The 2pπ level of NeH¹⁰⁺ at R = 0.6 bohr

An electron in ℝ³ has H = −½Δ − 10/r_A − 1/r_B in atomic units, with A and B fixed 0.6 apart. In ξ = (r_A+r_B)/0.6 and η = (r_B−r_A)/0.6, 2pπ has axial angular momentum m = 1, no node in ξ and no node in η. We enclose the 2pπ eigenvalue E.

Bounds are rounded outwards (lower ones down, upper ones up). Gaps and percentages come from the printed numbers, unless stated otherwise.

At R = 0 the level is the 2p state of charge 11, at −121/8. At large R, 2pπ becomes A's n = 2 parabolic state with n₁ = 0, n₂ = 0, at −25/2.

With E = −(50/9)p², 2r_Ar_B(H−E) splits into
X = −∂(ξ²−1)∂ + 1/(ξ²−1) + p²(ξ²−1) − 6.6ξ on ξ > 1 and Y = −∂(1−η²)∂ + 1/(1−η²) + p²(1−η²) − 5.4η on |η| < 1.
Let α be X's lowest eigenvalue, and β Y's lowest. Both grow with p, and they cancel at the p of 2pπ. So any p and λ with α ≥ λ ≥ −β prove E ≥ −(50/9)p², and the reverse inequalities prove the reverse.

For a lower bound take p = 1.59 and λ = −2.42, and put ν = 6.6/2p = 110/53 and x = 3.18(ξ−1). Expand in Laguerre functions, f = √x e^(−x/2) Σ cₖLₖ⁽¹⁾(x), whose squared norms go as the binomials C(k+1,1). X is the diagonal 6.36(k+1) − ν(ν−1) − 6.6, plus D†D with D = x d/dx + x/2 − 57/53, minus 1.59/(x+6.36). D†D is a sum of squares that link neighbouring k. The last term is −1/4 plus more squares, since f²x/(x+6.36) is the minimum of (f−d)² + xd²/6.36 over a second series d with coefficients dₖ. Dropping the squares that reach k ≥ 2 can only lower X + 2.42. It leaves a diagonal tail ≥ 12.4 and this form, exact in the proof and rounded here:
−0.3021c₀² + 12.12c₁² + (0.5755c₀ + 2c₁)² + 0.25(c₀ − d₀)² + 0.5(c₁ − d₁)² + 0.07862(d₀ − d₁)².
Gaussian elimination, here and below on the exact form, gives the pivots 0.329 (d₀), 0.0889 (c₀), 0.520 (d₁), 1.56 (c₁). Each negative one counts an eigenvalue under λ, and with no negative pivot, α ≥ −2.42.

On series Σ (2l+1)uₗPₗ⁽¹⁾(η) of associated Legendre functions, Y − 2.42 has the form Σ C(l+1,2)[(2l+1)(l²+l−7.82)uₗ² + 5.4(l+2)(uₗ−uₗ₊₁)² + 2.5281(l+2)(l+3)(uₗ−uₗ₊₂)²/(2l+3)]. Dropping the squares that reach l ≥ 5 leaves a tail ≥ 22.18 and this symmetric 4×4 band matrix:
l | diagonal | to l+1 | to l+2 | pivot
1 | 4.807 | −16.2 | −6.067 | 4.81
2 | 75.37 | −64.8 | −21.67 | 20.8
3 | 408.4 | −162 | – | 51.0
4 | 1280 | – | – | 24.1
With no negative pivot, β ≥ 2.42 and E ≥ −(50/9)(1.59)² ≥ −14.05.

For an upper bound keep every square, but set the coefficients with k ≥ 2 or l ≥ 5 to zero, which can only raise α and β. At p = 1.58, λ = −2.47 and ν = 165/79, X + 2.47 gives
−0.3337c₀² + 11.97c₁² + (0.5886c₀ + 2c₁)² + 2(−0.4114c₁)² + 0.25(c₀ − d₀)² + 0.5(c₁ − d₁)² + 0.07911(d₀ − d₁)² + 0.2373d₁²,
which is about −0.23 at (d₀, c₀, d₁, c₁) = (8, 11, 0, −1), so α < −2.47. Y − 2.47 gives Σ C(l+1,2)[(2l+1)(l²+l−7.87)uₗ² + 5.4(l+2)(uₗ−uₗ₊₁)² + 2.4964(l+2)(l+3)(uₗ−uₗ₊₂)²/(2l+3)], which is about −631 at (u₁, u₂, u₃, u₄) = (100, 27, 5, 1). So β < 2.47 and E < −13.86.

Keeping N Laguerre and L Legendre terms, and tuning p, gives these bounds on E. The spreads are the distances between the two bounds on α, and on β, at the true p.
N | L | α spread | β spread | lower | upper | gap/(−E) | time
0 | 0 | – | – | −38.8 | none | – | 5 ms
2 | 2 | 0.002 | 3 | −24.0 | −13.3 | 77% | 7 ms
2 | 4 | 0.002 | 0.05 | −14.03 | −13.92 | 0.79% | 6 ms
2 | 6 | 0.002 | 6×10⁻⁵ | −13.9315 | −13.9275 | 0.029% | 6 ms
3 | 6 | 6×10⁻⁵ | 6×10⁻⁵ | −13.92869 | −13.92844 | 0.0018% | 6 ms
4 | 8 | 3×10⁻⁶ | 2×10⁻⁸ | −13.9284887 | −13.9284819 | 4.9×10⁻⁵% | 9 ms
5 | 8 | 3×10⁻⁷ | 2×10⁻⁸ | −13.92848437 | −13.92848377 | 4.3×10⁻⁶% | 8 ms
The first row, with no squares, solves 4p + 3.3/p − 10.89/p² = 10.25. With long cuts but one whole group of squares omitted, the bound is −22.6 without 5.4(1−η) (62% too low), −19.0 without p²(1−η²) (36% too low), −14.39 without D†D (3.3% too low) and −14.05 without the differences of the dₖ (0.87% too low).

Uncertified, the eigenfunctions of X and Y for 2pπ have ⟨ξ⟩ = 1.723, ⟨ξ²⟩ = 3.218, ⟨η⟩ = 0.471 and ⟨η²⟩ = 0.339. So ⟨1/r_A⟩ = (10/3)(1.723 + 0.471)/(3.218 − 0.339) = 2.54, ⟨1/r_B⟩ = (10/3)(1.723 − 0.471)/(3.218 − 0.339) = 1.45. Their unrounded values give ⟨−½Δ⟩ = 12.9 and, by the virial theorem, dE/dR = 1.7.

Changing the number of ξ nodes from 0, cuts that reach a gap of 0.01% before rounding give:
level | ξ, η nodes | p | N | L | E
2pπ | 0, 0 | 1.6 | 3 | 6 | [−13.929, −13.928]
3pπ | 1, 0 | 1.1 | 4 | 5 | [−6.3601, −6.3594]
4pπ | 2, 0 | 0.81 | 6 | 5 | [−3.6272, −3.6270]
5pπ | 3, 0 | 0.65 | 10 | 5 | [−2.3408, −2.3406]
6pπ | 4, 0 | 0.54 | 16 | 5 | [−1.6346, −1.6345]
Written as −121/(2(n−δ)²), their midpoints have the quantum defects δ ≈ −0.084, −0.084, −0.084, −0.084 and −0.084.